Weighted clusters for the spin-1/2 XY model in a field on the anisotropic kagome lattice, J = (1, 0.4), Δ = 0, h = 0.2

Spins 1/2 sit on the infinite anisotropic kagome lattice. Its 2D cell has three sites (A, B1, B2), and B1(0,1) is B1 shifted by (0,1) cells. Each cell's six bonds form two symmetry classes:
class 1, J₁ = 1: A–B1, A–B1(0,1), A–B2, A–B2(−1,1) (making a connected net)
class 2, J₂ = 0.4: B1–B2, B1–B2(−1,0) (making chains)
H = Σ J (SˣᵢSˣⱼ + SʸᵢSʸⱼ + Δ SᶻᵢSᶻⱼ) − h Σ Sᶻᵢ counts each bond once, with Δ = 0, h = 0.2 and ħ = 1. Bound the ground-state energy per site, e.

Bounds are rounded outwards (lower ones down, upper ones up), and the levels in the term-by-term sum down. Unless stated otherwise, gaps and percentages come from the printed numbers.

Let t₁, t₂ be the means of ⟨SˣSˣ + SʸSʸ⟩ over each class, z₁, z₂ those of ⟨SᶻSᶻ⟩ over each class and m(A), m(B) those of ⟨Sᶻ⟩ over each letter's sites. Then e = (4/3)t₁ + (4/15)t₂ − (1/15)m(A) − (2/15)m(B). Let each bond take the field 0.05 |J| from an A site and (1/14)|J| from a B site. One bond splits by its total Sᶻ, with levels ±√(0.5² + (3/280)²), −17/280, 17/280 in class 1; −0.2, 0.2, −1/35, 1/35 in class 2. Term by term, e ≥ −(4/3) × 0.5002 − (2/3) × 0.2 > −0.8003.

Any state bounds e from above. These repeat a unit along the given cell vectors, perhaps with commuting or disjoint gates on top, so that interval arithmetic can evaluate them on the infinite lattice.
optimized unit | repeated by | e ≤
three unentangled spins | (1,0) (0,1) | −0.2790
three spins with 6 commuting gates exp(−iθSᶻSᶻ), one a bond, in local axes | (1,0) (0,1) | −0.3219
one 15-site cluster | (2,−3) (1,1) | −0.3173
one 15-site cluster joined by three 4-site gates | (2,−3) (1,1) | −0.3296

For Anderson's cluster bound, spread one cell's total couplings, 4 for t₁, 0.8 for t₂, 0 for z₁, 0 for z₂, −0.2 for m(A) and −0.4 for m(B), over the matching terms in a cluster, to make an operator W. Averaged over its symmetry copies, ⟨W⟩ = 3e in the ground state, so e ≥ λ/3 for its lowest eigenvalue λ. The weights can be tuned, and other terms added with weights that cancel over equivalent places, since neither changes that average. These are six of 50 clusters tried with tuned weights, each the best trade-off of bound and simplicity in its size range, except V, picked as a weaker contrast:
I, A with its four neighbours: A, B1, B2, B1(0,1), B2(−1,1)
II, a triangle with four of its six neighbours: A, B1, B2, B1(0,1), B2(−1,1), A(0,−1), A(1,−1)
III, B1 with its four neighbours and four further sites: B1, A, A(0,−1), B2, B2(−1,0), B2(0,−1), B2(−1,1), B1(0,1), B1(0,−1)
IV, B1 with its four neighbours and six further sites: B1, A, A(0,−1), B2, B2(−1,0), B2(0,−1), B2(−1,1), B1(0,1), B1(0,−1), A(−1,0), A(1,−1)
V, a hexagon with its six neighbours: A, B2, B1(1,0), A(1,0), B2(0,1), B1(0,1), A(0,1), A(1,−1), B1, B2(1,0), B1(1,1), B2(−1,1)
VI, a triangle with its six neighbours and five further sites: A, B1, B2, A(0,−1), A(1,−1), B2(0,−1), B1(1,−1), A(1,−2), B1(1,0), B2(−1,0), B1(0,1), B2(−1,1), B1(0,−1), B2(1,−1)

The table has certified lower bounds on e, with the number of free weights in brackets. The gap is from a row's best bound to the best trial state's energy, relative to that energy's magnitude, 0.3296.
cluster | sites | bonds by class | equal weights | tuned weights | added pair terms | added three-site terms | gap | seconds
I | 5 | 4+2 | −0.3528 | none free | none free | none free | 7.0% | <0.1
II | 7 | 6+2 | −0.4108 | −0.3478 (8) | none free | −0.3476 (18) | 5.5% | 0.5
III | 9 | 8+4 | −0.3496 | −0.3427 (11) | −0.3413 (15) | −0.3407 (42) | 3.4% | 2
IV | 11 | 10+4 | −0.3852 | −0.3417 (14) | −0.3398 (30) | −0.3390 (128) | 2.9% | 27
V | 12 | 12+6 | −0.3633 | −0.3435 (8) | −0.3428 (12) | −0.3422 (38) | 3.8% | 6
VI | 14 | 14+7 | −0.3519 | −0.3395 (26) | −0.3381 (64) | not run | 2.6% | 52
On VI, tuned weights close 56% of the gap from −0.3519 and added pair terms 6.3%. The 11 sites of IV beat the 12 of V by 0.0032.

Number the sites of III from 1 to 9. Each row's terms share its weight evenly.
for | terms | equal weight | mean in a ground state of that W | tuned weight
t₁ | 1–2, 1–3 | 1 | −0.261 | 1.53
t₁ | 2–4, 3–5 | 1 | −0.292 | 0.13
t₁ | 2–7, 3–6 | 1 | −0.283 | 1.17
t₁ | 2–8, 3–9 | 1 | −0.283 | 1.17
t₂ | 1–4, 1–5 | 0.4 | 0.193 | 0.09
t₂ | 6–9, 7–8 | 0.4 | 0.200 | 0.71
z₁ | 1–2, 1–3 | 0 | −0.053 | −0.23
z₁ | 2–4, 3–5 | 0 | −0.072 | 1.01
z₁ | 2–7, 3–6 | 0 | −0.065 | −0.39
z₁ | 2–8, 3–9 | 0 | −0.065 | −0.39
z₂ | 1–4, 1–5 | 0 | 0.028 | 0.04
z₂ | 6–9, 7–8 | 0 | 0.050 | −0.04
m(A) | 2, 3 | −0.2 | 0.004 | −0.2
m(B) | 1 | −2/35 | 0.102 | −0.3
m(B) | 4, 5 | −4/35 | 0.244 | −0.06
m(B) | 6, 7 | −4/35 | 0.226 | −0.02
m(B) | 8, 9 | −4/35 | 0.226 | −0.02
Equal weights let t₁ be −0.292 on 2–4 but −0.261 on the equivalent 1–2. Tuning gives these two terms the weights 0.065 and 0.77, and both means become −0.273 in a mixture of the tuned W's lowest states. For total Sᶻ = −1/2, 1/2, 3/2, 5/2, 7/2, W's lowest levels are −1.0151, −1.0278, −1.0280, −1.0222, −0.7656, and no other sector goes below the least of them. With these rounded weights, interval Cholesky factorization proves W ≥ −1.0280, so e ≥ −0.3427.

That optimum still tells apart operators that the lattice makes equivalent. Added terms equalize the sets (a) and (b) in turn, each the best of up to four tried, using two of the four further free weights.
set | added terms | mean just before its turn | weight
(a) | SˣSˣ + SʸSʸ on 1–6, 1–7 | 0.207 | −0.218
(a) | SˣSˣ + SʸSʸ on 4–8, 5–9 | 0.225 | 0.218
(b) | SˣSˣ + SʸSʸ on 1–8, 1–9 | 0.208 | −0.218
(b) | SˣSˣ + SʸSʸ on 4–7, 5–6 | 0.234 | 0.218
The 17 earlier weights are now 1.267, 0.882, 0.925, 0.926, 0.244, 0.556, 0.278, −0.062, −0.108, −0.108, −0.046, 0.046, −0.2, −0.303, 0.004, −0.051, −0.05. With this rounding, W ≥ −1.0241, so e ≥ −0.3414, a gain of 0.0013. With unrounded weights, the two steps bring 27% and 73% of the gain. The table's −0.3413 comes from a separate certificate, with all 15 free weights tuned to seven decimals.

The best lower bound is the table's entry for VI with added pair terms, whose certificate isn't printed. So −0.3381 ≤ e ≤ −0.3296, which is 0.0506 to 0.0591 below the unentangled state's −0.2790. Diagonalizing 12 sites with periods (2,−2) (1,1) gives an uncertified −0.3394, which the lower bound rules out for the infinite lattice.
uncertified mean | optimum of cluster VI | best trial state | difference × coefficient in e
t₁ | −0.2687 | −0.2643 | 0.0059
t₂ | 0.1732 | 0.1753 | 0.0006
z₁ | −0.0626 | −0.0615 | 0.0000
z₂ | 0.0433 | 0.0422 | 0.0000
m(A) | −0.0023 | −0.0048 | 0.0002
m(B) | 0.1958 | 0.1820 | 0.0018
The last column adds up to 0.0085, which is cluster VI's gap.

Retuning cluster IV, without added terms, at other values of h gives these bounds, beside some of its uncertified means:
h | e ≥ | m(A) | m(B)
0 | −0.3269 | 0.00 | 0.00
0.4 | −0.3746 | 0.01 | 0.27
0.6 | −0.4153 | 0.06 | 0.31
1 | −0.5263 | 0.21 | 0.39
Used as a trial state at another h, the original ground state has energy e + (−(1/3)m(A) − (2/3)m(B))(h − 0.2), which can't be below that row's bound. Since e ≤ −0.3296, h = 0.6 gives (1/3)m(A) + (2/3)m(B) ≤ (−0.4153 + 0.3296)/(−0.4) ≤ 0.215 and h = 0 gives (1/3)m(A) + (2/3)m(B) ≥ (−0.3269 + 0.3296)/0.2 ≥ 0.013.